Contact forces on a line: energy bounds for ABCD with masses 1 : 2 : 3 : 2

Particles on a continuous line, at zero total momentum, have H = Σpᵢ²/2mᵢ − Σgᵢⱼ δ(xᵢ − xⱼ), with ħ = 1, masses m_A = 1, m_B = 2, m_C = 3 and m_D = 2, and couplings g_AB = 1, g_AC = 3, g_AD = 4, g_BC = 2, g_BD = −1 and g_CD = 4. Bound the bottom E of the spectrum of ABCD, and test its stability.

Bounds given as decimals are rounded outwards (lower ones down, upper ones up), and decimal values of ε down. Percentages come from the printed numbers.

Pairs. If the kinetic energy is shared out as Σaᵢⱼpᵢⱼ², with pᵢⱼ conjugate to xᵢ − xⱼ, each attractive pair contributes at least −g²/4a. With μ the reduced mass, the naive a = 1/(6μ) drops the pairs' overall motion, and Hall and Post's a = (mᵢ + mⱼ)/(2μΣm) does not. Their optimized version also mixes spectators' momenta into each pᵢⱼ (particles are numbered alphabetically). Percentages are gaps to the best upper bound, relative to its size.
The attractive pairs AB, AC, AD, BC and CD get a = (1/4, 2/9, 1/4, 5/36, 5/36) and E ≥ −1 − 81/8 − 16 − 36/5 − 144/5 = −505/8 (139%), or a = (9/32, 1/3, 9/32, 25/96, 25/96) and E ≥ −8/9 − 27/4 − 128/9 − 96/25 − 384/25 ≥ −41.07 (55%). With p₁₂ = (p₁ − p₂)/2 + (45/314)p₃ + (28/157)p₄, p₁₃ = (p₁ − p₃)/2 − (37/150)p₂ − (17/75)p₄, p₁₄ = (p₁ − p₄)/2 − (23/156)p₂ − (31/156)p₃, p₂₃ = (p₂ − p₃)/2 − (41/120)p₁ − (3/8)p₄ and p₃₄ = (p₃ − p₄)/2 + (3/88)p₁ + (7/44)p₂, the shares can be a = (0.15990, 0.34268, 0.45370, 0.28711, 0.34519), rounded down, and E ≥ −32.02 (21%).

Orderings. Cut space into the orderings of the particles, and split each contact's g into shares y and y′ for the two orderings that meet there. In one ordering, give the particles numbers u that step up by y from left to right. Completing the squares |∂ᵢΨ + 2mᵢuᵢΨ|², with Σmu shifted to 0, absorbs those shares and leaves the energy ε = −2[Σmu² − (Σmu)²/Σm], so E ≥ min ε. One choice is y = g/2. Another is Barta's, 2mᵢuᵢ = −∂ᵢ ln ψ for ψ = exp(−Σκᵢⱼ|xᵢ − xⱼ|) with κ = μg, and then ε is ψ's local energy. Mirror images are counted together.
Here κ = 2/3 (AB), 9/4 (AC), 8/3 (AD), 12/5 (BC), −1 (BD) and 24/5 (CD).
ordering | ε for y = g/2 | 2mu from ψ | its ε
ABCD | −391/16 | −67/12, −11/15, −3/20, 97/15 | −26.18
ABDC | −51/4 | −67/12, −11/15, −47/15, 189/20 | −33.06
ACBD | −143/16 | −67/12, −99/20, 61/15, 97/15 | −34.26
ACDB | −351/16 | −67/12, −99/20, 127/15, 31/15 | −38.66
ADBC | −159/16 | −67/12, −17/15, −41/15, 189/20 | −32.66
ADCB | −43 | −67/12, −17/15, 93/20, 31/15 | −20.58
BACD | −575/16 | −31/15, −17/4, −3/20, 97/15 | −20.56
BADC | −227/4 | −31/15, −17/4, −47/15, 189/20 | −27.44
BCAD | −751/16 | −31/15, −93/20, 1/4, 97/15 | −15.16
BDAC | −591/16 | −31/15, −127/15, 13/12, 189/20 | −34.46
CABD | −183/16 | −189/20, −13/12, 61/15, 97/15 | −30.06
CBAD | −479/16 | −189/20, 41/15, 1/4, 97/15 | −27.24
Halving is limited by BADC, where u = (0, 1/2, 5/2, 9/2) and E ≥ −2[147/2 − 19²/8] = −227/4 (115%). Barta's choice is limited by ACDB, and gives E ≥ −38.66 (46%).

Best shares. Maximizing min ε, with y + y′ ≥ g at each contact, is a convex problem, whose solution is rounded here. The last column compares its multipliers with the orderings' probabilities in the best one-term trial state, each rounded so that they add up to 1.
ordering | y | ε | probability
ABCD | 2.23, 0.26, 1.89 | −26.82 | 0.073 / 0.067
ABDC | 2.47, −0.63, 2.11 | −26.81 | 0.062 / 0.054
ACBD | 1.84, 1.74, 0.24 | −26.73 | 0.052 / 0.047
ACDB | 1.88, 2.3, −1.24 | −26.87 | 0.147 / 0.127
ADBC | 2.24, −0.37, 2.06 | −26.63 | 0.056 / 0.047
ADCB | 2.07, 1.7, −0.06 | −26.72 | 0.142 / 0.159
BACD | −1.23, 1.91, 2.11 | −26.73 | 0.117 / 0.135
BADC | −1.47, 1.87, 1.89 | −26.82 | 0.103 / 0.108
BCAD | 0.06, 1.09, 1.93 | −26.59 | 0.094 / 0.118
BDAC | −1.35, 2.13, 1.12 | −26.60 | 0.085 / 0.075
CABD | 1.16, 1.43, 0.35 | −26.77 | 0.029 / 0.028
CBAD | 1.94, −0.43, 1.76 | −26.81 | 0.040 / 0.035
So E ≥ −26.87, and with six decimals in y, E ≥ −26.75 (1.2%, 0.1 s).

Upper bounds. The state exp(−Σ c × gap between neighbours) is continuous if each rate c depends only on the two groups that the gap separates, and an ordering then has weight Π1/c, as does its mirror image.
Barta's ψ has c = 67/12 (A|BCD), 31/15 (B|ACD), 189/20 (C|ABD), 97/15 (D|ABC), 379/60 (AB|CD), 158/15 (AC|BD) and 403/60 (AD|BC), and the weighted mean of its unrounded ε gives E ≤ −25.64. Rates (5.4, 2.7, 9.1, 7.3, 6.8, 9.8, 7.8) give −26.26, and a sum of six such terms gives −26.44 (7.2 s).

Result. The same method bounds the fragments, whose energies are the break-up thresholds. For the whole cluster, −26.75 ≤ E ≤ −26.44. The thresholds obey E(ACD) ≥ −23.82, E(BCD) ≥ −11.02, E(CD) + E(AB) ≥ −9.94 and E(BC) + E(AD) ≥ −7.74, and the rest are no lower than the last, so ABCD is stable by at least 2.6.